Two-dimensional BeB⁸⁺ at a bond length of 0.4, odd in x: a moment bootstrap for the energy, and which identities to add

An electron moves in the xz plane around two fixed nuclei on the z axis: A, of charge 5, at z = −0.2, and B, of charge 4, at z = 0.2. The boron nucleus is A, not B. The electron's distances are a from A and b from B. E is the lowest level that is odd in x. In atomic units, without the constant Coulomb energy between A and B,
  H = −∇²/2 + V, with V = −5/a − 4/b.
A large variational calculation gives E ≈ −13.81694 (computed), and the continuum for this symmetry starts at 0. The task is to prove a lower bound without a basis set.

The configurations are |a − b| ≤ 0.4 ≤ a + b. Let c = (a² + b² − 0.16)/(2ab), the cosine of the angle between the directions to A and B. The lowest state is unique and has no nodes beyond those that its symmetry forces, so it is χ times a function of a and b, where χ = x. As ∇²χ = 0, ∇²(χf) = χΔf, where Δf = ∇²f + 2∇χ·∇f/χ. Then
  |∇a|² = 1, |∇b|² = 1, ∇a·∇b = c, Δa = 3/a, Δb = 3/b.

Let ψ be the lowest state, ⟨X⟩ the mean of X with weight |ψ|², and g = ∇ ln(ψ/χ). For any function f, ⟨f(H − E)⟩ = 0, which after integrating by parts reads
  ⟨f|g|²/2 + f(V − E) − Δf/4⟩ = 0.
For any vector field Y, integrating by parts gives
  ⟨Y·g + div Y/2⟩ = 0,
where div includes the weight |χ|², so that div(h∇v) = ∇h·∇v + hΔv. Here Y and ∇f must stay bounded near the charges, have no jumps, and grow at most like a power, so that no boundary term is left. The bootstrap keeps a few of these identities, forgets that they come from a wave function, and allows any probability distribution of the configuration and of g that satisfies them. The bound is the lowest energy of any allowed distribution. An identity that this distribution already satisfies can't improve it alone. One that it violates may not either, if other distributions tie with it. To prove a bound, add the identities with multipliers, so that f and Y become sums. Completing the square in g gives
  ⟨f(V − E) − Δf/4 + div Y/2 − |Y|²/(2f)⟩ ≤ 0, provided that f ≥ 0.
So if the function in these brackets is nowhere negative with E₀ in place of E, then (E − E₀)⟨f⟩ ≥ 0, and E ≥ E₀. “Proved” means that this was verified rigorously for all configurations by Bernstein subdivision. Proved bounds are rounded down, and the gaps and their percentages come from the bounds and E as printed. Limits are for ε → 0⁺, and a vanishing probability can still add to a mean that is large there. The distributions are rounded, so they meet even the kept identities only to within about 3% of their terms.

Each round scans a list of 30 simple identities for single additions, taking each f with its matching Y. It also looks for groups, by adding all the identities up to some degree and, if they gain, dropping the least useful in turn. It sets aside additions that gain too little, are numerically doubtful, or would bring more than 6 new identities or 17 in all. Of the rest it keeps the one with the largest estimate of ln(old gap/new gap)/(n + 1), even if another has a better bound. Here n is the number of identities added, and the gap is to the computed E. Any other additions shown are picked afterwards, and only if their bounds are worse and don't nearly tie. The tests on the distributions also come afterwards, and play no part in the choice.

Start with (1), (2) and (3):
  (1) f = 1: ⟨|g|²⟩/2 − 5⟨1/a⟩ − 4⟨1/b⟩ − E = 0.
  (2) Y = ∇a: ⟨∇a·g⟩ + 3⟨1/a⟩/2 = 0.
  (3) Y = ∇b: ⟨∇b·g⟩ + 3⟨1/b⟩/2 = 0.
With f = 1 and Y = 3.34∇a + 2.67∇b, E ≥ −18.1 is proved, which leaves a gap of 4.3 to the computed E.
The allowed distribution with the lowest energy is about this one (computed), which no wave function has:
  probability 1 at a = 0.5, b = 0.9 (on the axis, on the side of A), with g = −3.34∇a − 2.67∇b
  probability 2.9ε at a = 0.4 + ε, b = ε (at B), with g = −3.34∇a − 2.67∇b
  probability 2ε at a = ε, b = 0.4 + ε (at A), with g = −3.34∇a − 2.67∇b

Round 1. Some of the candidate identities, tested on this distribution with E = −18.1:
  (4) f = b²: ⟨b²|g|²⟩/2 − 2 − 5⟨b²/a⟩ − 4⟨b⟩ − E⟨b²⟩ = 0.
    Here the left side is 14.6 − 2.0 − 9.7 − 3.6 + 14.7 ≈ 14.0.
  (5) Y = b²∇a: ⟨b²∇a·g⟩ + 3⟨b²/a⟩/2 + ⟨bc⟩ = 0.
    Here the left side is −4.87 + 2.91 + 0.90 ≈ −1.06.
  (6) Y = b²∇b: ⟨b²∇b·g⟩ + 5⟨b⟩/2 = 0.
    Here the left side is −4.87 + 2.25 ≈ −2.62.
  (7) f = b: ⟨b|g|²⟩/2 − 3⟨1/b⟩/4 − 4 − 5⟨b/a⟩ − E⟨b⟩ = 0.
    Here the left side is 16.3 − 3.0 − 4.0 − 13.0 + 16.3 ≈ 12.6.
  (8) Y = b∇a: ⟨b∇a·g⟩ + 3⟨b/a⟩/2 + ⟨c⟩/2 = 0.
    Here the left side is −5.41 + 3.90 + 0.50 ≈ −1.01.
  (9) Y = b∇b: ⟨b∇b·g⟩ + 2 = 0.
    Here the left side is −5.41 + 2.00 ≈ −3.41.
  (10) Y = a∇a: ⟨a∇a·g⟩ + 2 = 0.
    Here the left side is −3.01 + 2.00 ≈ −1.01.
  (11) f = a: ⟨a|g|²⟩/2 − 3⟨1/a⟩/4 − 5 − 4⟨a/b⟩ − E⟨a⟩ = 0.
    Here the left side is 9.03 − 3.00 − 5.00 − 6.86 + 9.05 ≈ 3.22.
  (12) Y = a∇b: ⟨a∇b·g⟩ + 3⟨a/b⟩/2 + ⟨c⟩/2 = 0.
    Here the left side is −3.01 + 2.57 + 0.50 ≈ 0.06.
Adding identities to those kept so far would give (computed):
  (4), (5) and (6): E ≥ −16.3
  (10), (11) and (12): E ≥ −16.0
  (7), (8), (9) and (10): E ≥ −14.1
Keep (7), (8), (9) and (10). Leaving one of them out would give, for example (computed):
  (7), (8) and (9) alone: E ≥ −15.9
  (7), (8) and (10) alone: E ≥ −14.4
With f = 1 + 0.275b and Y = (1.701 − 1.4a + 5b)∇a + (3.3 − 2.2b)∇b, E ≥ −14.15 is proved, which leaves a gap of 0.33.
The allowed distribution with the lowest energy is about this one (computed), which no wave function has:
  probability 0.56 at a = 0.487, b = 0.297 (on the side of B), with g = −2.32∇a − 2.45∇b
  probability 0.34 at a = 0.327, b = 0.49 (on the side of A), with g = −3.25∇a − 1.96∇b
  probability 0.1 at a = 0.9, b = 1.3 (on the axis, on the side of A), with g = −5.11∇a − 0.32∇b
  probability 0.45ε at a = ε, b = 0.4 + ε (at A), with g = −3.33∇a − 2.18∇b

Round 2. Some of the candidate identities, tested on this distribution with E = −14.15:
  (4) as above.
    Here the left side is 3.82 − 2.00 − 3.05 − 1.85 + 4.25 ≈ 1.17.
  (5) as above.
    Here the left side is −1.46 + 0.92 + 0.32 ≈ −0.22.
  (6) as above.
    Here the left side is −1.42 + 1.16 ≈ −0.26.
  (12) as above.
    Here the left side is −1.95 + 1.82 + 0.31 ≈ 0.18.
Adding identities to those kept so far would give (computed):
  (4), (5) and (6): E ≥ −14.08
  (4) and (12): E ≥ −13.89
Keep (4) and (12). Leaving one of them out would give, for example (computed):
  (12) alone: E ≥ −14.07
  (4) alone: E ≥ −14.08
With f = 1 + 0.15b + 0.14b² and Y = (2.2396 − 1.44a + 3.53b)∇a + (2.336 + 1.3a − 1.3b)∇b, E ≥ −13.892 is proved, which leaves a gap of 0.075.
The allowed distribution with the lowest energy is about this one (computed), which no wave function has:
  probability 0.356 at a = 0.23, b = 0.416 (on the side of A), with g = −3.11∇a − 1.93∇b
  probability 0.3 at a = 0.52, b = 0.73 (on the side of A), with g = −3.44∇a − 1.74∇b
  probability 0.25 at a = 0.452, b = 0.214 (on the side of B), with g = −2.26∇a − 2.55∇b
  probability 0.094 at a = 1.12, b = 0.72 (on the axis, on the side of B), with g = −2.68∇a − 2.42∇b

Round 3. Some of the candidate identities, tested on this distribution with E = −13.892:
  (13) Y = a²∇a: ⟨a²∇a·g⟩ + 5⟨a⟩/2 = 0.
    Here the left side is −1.25 + 1.14 ≈ −0.11.
  (11) as above.
    Here the left side is 5.00 − 2.07 − 5.00 − 4.34 + 6.34 ≈ −0.07.
  (14) Y = a²∇b: ⟨a²∇b·g⟩ + 3⟨a²/b⟩/2 + ⟨ac⟩ = 0.
    Here the left side is −1.22 + 0.84 + 0.32 ≈ −0.06.
  (15) f = ab: ⟨ab|g|²⟩/2 − 3⟨a/b⟩/4 − 3⟨b/a⟩/4 − 4⟨a⟩ − 5⟨b⟩ − ⟨c⟩/2 − E⟨ab⟩ = 0.
    Here the left side is 2.91 − 0.81 − 0.93 − 1.82 − 2.44 − 0.29 + 3.44 ≈ 0.06.
  (16) Y = ab∇a: ⟨ab∇a·g⟩ + 2⟨b⟩ + ⟨ac⟩/2 = 0.
    Here the left side is −1.16 + 0.98 + 0.16 ≈ −0.02.
  (17) Y = ab∇b: ⟨ab∇b·g⟩ + 2⟨a⟩ + ⟨bc⟩/2 = 0.
    Here the left side is −1.11 + 0.91 + 0.16 ≈ −0.04.
Adding identities to those kept so far would give (computed):
  (13): E ≥ −13.872
  (11): E ≥ −13.886
  (14): E ≥ −13.881
  (15), (16) and (17): E ≥ −13.880
Keep (13). With f = 1 + 0.2b + 0.08b² and Y = (2.596 − 1.42a + 2.8b − 0.4a²)∇a + (1.994 + 2.1a − 1.1b)∇b, E ≥ −13.874 is proved, which leaves a gap of 0.057.
The allowed distribution with the lowest energy is about this one (computed), which no wave function has:
  probability 0.35 at a = 0.217, b = 0.428 (on the side of A), with g = −3.15∇a − 1.8∇b
  probability 0.25 at a = 0.436, b = 0.211 (on the side of B), with g = −2.38∇a − 2.56∇b
  probability 0.21 at a = 0.6, b = 0.79 (on the side of A), with g = −3.16∇a − 1.97∇b
  probability 0.19 at a = 0.775, b = 0.621 (on the side of B), with g = −2.59∇a − 2.54∇b

Round 4. Some of the candidate identities, tested on this distribution with E = −13.874:
  (18) f = a²: ⟨a²|g|²⟩/2 − 2 − 4⟨a²/b⟩ − 5⟨a⟩ − E⟨a²⟩ = 0.
    Here the left side is 2.88 − 2.00 − 2.17 − 2.29 + 3.52 ≈ −0.06.
  (14) as above.
    Here the left side is −1.12 + 0.81 + 0.31 ≈ 0.00.
  (11) as above.
    Here the left side is 4.95 − 2.09 − 5.00 − 4.36 + 6.36 ≈ −0.14.
  (6) as above.
    Here the left side is −1.20 + 1.22 ≈ 0.02.
  (15) as above.
    Here the left side is 2.83 − 0.82 − 0.93 − 1.83 − 2.43 − 0.29 + 3.42 ≈ −0.05.
  (16) as above.
    Here the left side is −1.12 + 0.97 + 0.15 ≈ 0.00.
  (17) as above.
    Here the left side is −1.08 + 0.92 + 0.16 ≈ 0.00.
Adding identities to those kept so far would give (computed):
  (14) and (18): no gain (meaning under about 1% of what is left to gain)
  (11): no gain
  (6): E ≥ −13.871
  (6), (14), (15), (16), (17) and (18): E ≥ −13.854
Keep (6), (14), (15), (16), (17) and (18). Leaving one of them out would give, for example (computed):
  (6), (15), (16), (17) and (18) alone: E ≥ −13.858
  (6), (14), (15), (16) and (17) alone: E ≥ −13.866
With f = 1 + 0.019b + 0.33a² − 0.5ab + 0.26b² and Y = (2.5173 − 0.936a + 2.26b + 0.4a² − 1.2ab)∇a + (1.9724 + 1.6a − 1.4b + a² − 1.4ab + 0.8b²)∇b, E ≥ −13.856 is proved, which leaves a gap of 0.039.
One more round was tried, but did not end in a better proved bound.

With 16 identities, the gap is 0.91% of the first one, and 0.28% of the binding energy.